A one-dimensional mixture of one Bose gas and one Fermi gas with contact repulsion

Spinless particles fill an infinite line, with ħ = 1, total density 1 and pair potentials λc δ(x − x′). We bound the ground-state energy per particle, E, at λ = 0.02, 0.1, 1 and 2.

Species | Density | Mass | c with A | c with B
A (boson) | 0.8 | 1 | 8 | 8
B (fermion) | 0.2 | 1.25 | 8 | –

Bounds on E and e(γ) are rounded outwards (lower ones down, upper ones up). Gaps come from the printed numbers.

A Lieb–Liniger gas of density n, inverse mass μ and coupling g has the energy density μn³e(γ)/2, with γ = g/(μn). Here e rises from γ at weak coupling to π²/3, and is enclosed from its integral equation, at the unrounded γ. The lowest state of any symmetry is bosonic, so this is a lower bound for any set of species that share μ and g. Split H into such pieces, where the μ's of those that hold a species add to at most its 1/mass, and the g's of those that hold a pair to at most its λc. The pieces' energies add to a lower bound. Like fermions never meet, so their coupling counts as ∞.

λ | Piece | n | μ | g | γ | e(γ) ≥ | Energy
0.02 | AB | 1 | 0.58 | 0.16 | 0.276 | 0.2192 | 0.06357
0.02 | B | 0.2 | 0.22 | ∞ | ∞ | 3.289 | 0.00289
So E ≥ 0.0664.
0.1 | AB | 1 | 0.8 | 0.774 | 0.968 | 0.6231 | 0.2492
0.1 | A | 0.8 | 0.2 | 0.026 | 0.163 | 0.1364 | 0.0070
So E ≥ 0.256. Unused coupling: AB 0.026.
1 | AB | 1 | 0.8 | 7 | 8.75 | 2.213 | 0.8852
1 | A | 0.8 | 0.2 | 1 | 6.25 | 1.951 | 0.0999
So E ≥ 0.985. Unused coupling: AB 1.
2 | AB | 1 | 0.8 | 14 | 17.5 | 2.656 | 1.0624
2 | A | 0.8 | 0.2 | 2 | 12.5 | 2.461 | 0.1260
So E ≥ 1.188. Unused coupling: AB 2.

From above, a group of species shares one Lieb–Liniger wavefunction, with μ averaged over its particles and g over its pairs. Groups that overlap are independent, and add the mean field λc n n′ for each two of their species. Separate domains divide the line; n is then the density inside one, and its energy is weighted by its share.

λ | Group | Domain (share) | n | μ | g | γ | e(γ) ≤ | Energy
0.02 | A | 1 (1) | 0.8 | 1 | 0.16 | 0.200 | 0.1647 | 0.04216
0.02 | B | 1 (1) | 0.2 | 0.8 | ∞ | ∞ | 3.290 | 0.01053
Mean field adds 0.02560, so E ≤ 0.0783.
0.1 | A | 1 (1) | 0.8 | 1 | 0.8 | 1.00 | 0.6393 | 0.1637
0.1 | B | 1 (1) | 0.2 | 0.8 | ∞ | ∞ | 3.290 | 0.0105
Mean field adds 0.1280, so E ≤ 0.303.
1 | A | 1 (0.78) | 40/39 | 1 | 8 | 7.80 | 2.127 | 0.8950
1 | B | 2 (0.22) | 10/11 | 0.8 | ∞ | ∞ | 3.290 | 0.2175
So E ≤ 1.113.
2 | A | 1 (0.79) | 80/79 | 1 | 16 | 15.8 | 2.602 | 1.0673
2 | B | 2 (0.21) | 20/21 | 0.8 | ∞ | ∞ | 3.290 | 0.2387
So E ≤ 1.306.

Method | λ = 0.02 | λ = 0.1 | λ = 1 | λ = 2
E ≥, pieces of one species (0.02 s per λ) | 0.0526 | 0.174 | 0.602 | 0.707
E ≥, pieces of up to two species (0.03 s) | 0.0664 | 0.256 | 0.985 | 1.188
E ≤, all independent | 0.0783 | 0.303 | 1.883 | 3.268
E ≤, one group | 1.5792 | 1.580 | 1.580 | 1.580
E ≤, all apart | 0.1313 | 0.362 | 1.113 | 1.306
E ≤, best grouping | 0.0783 | 0.303 | 1.113 | 1.306
best gap/upper bound | 15% | 16% | 12% | 9.0%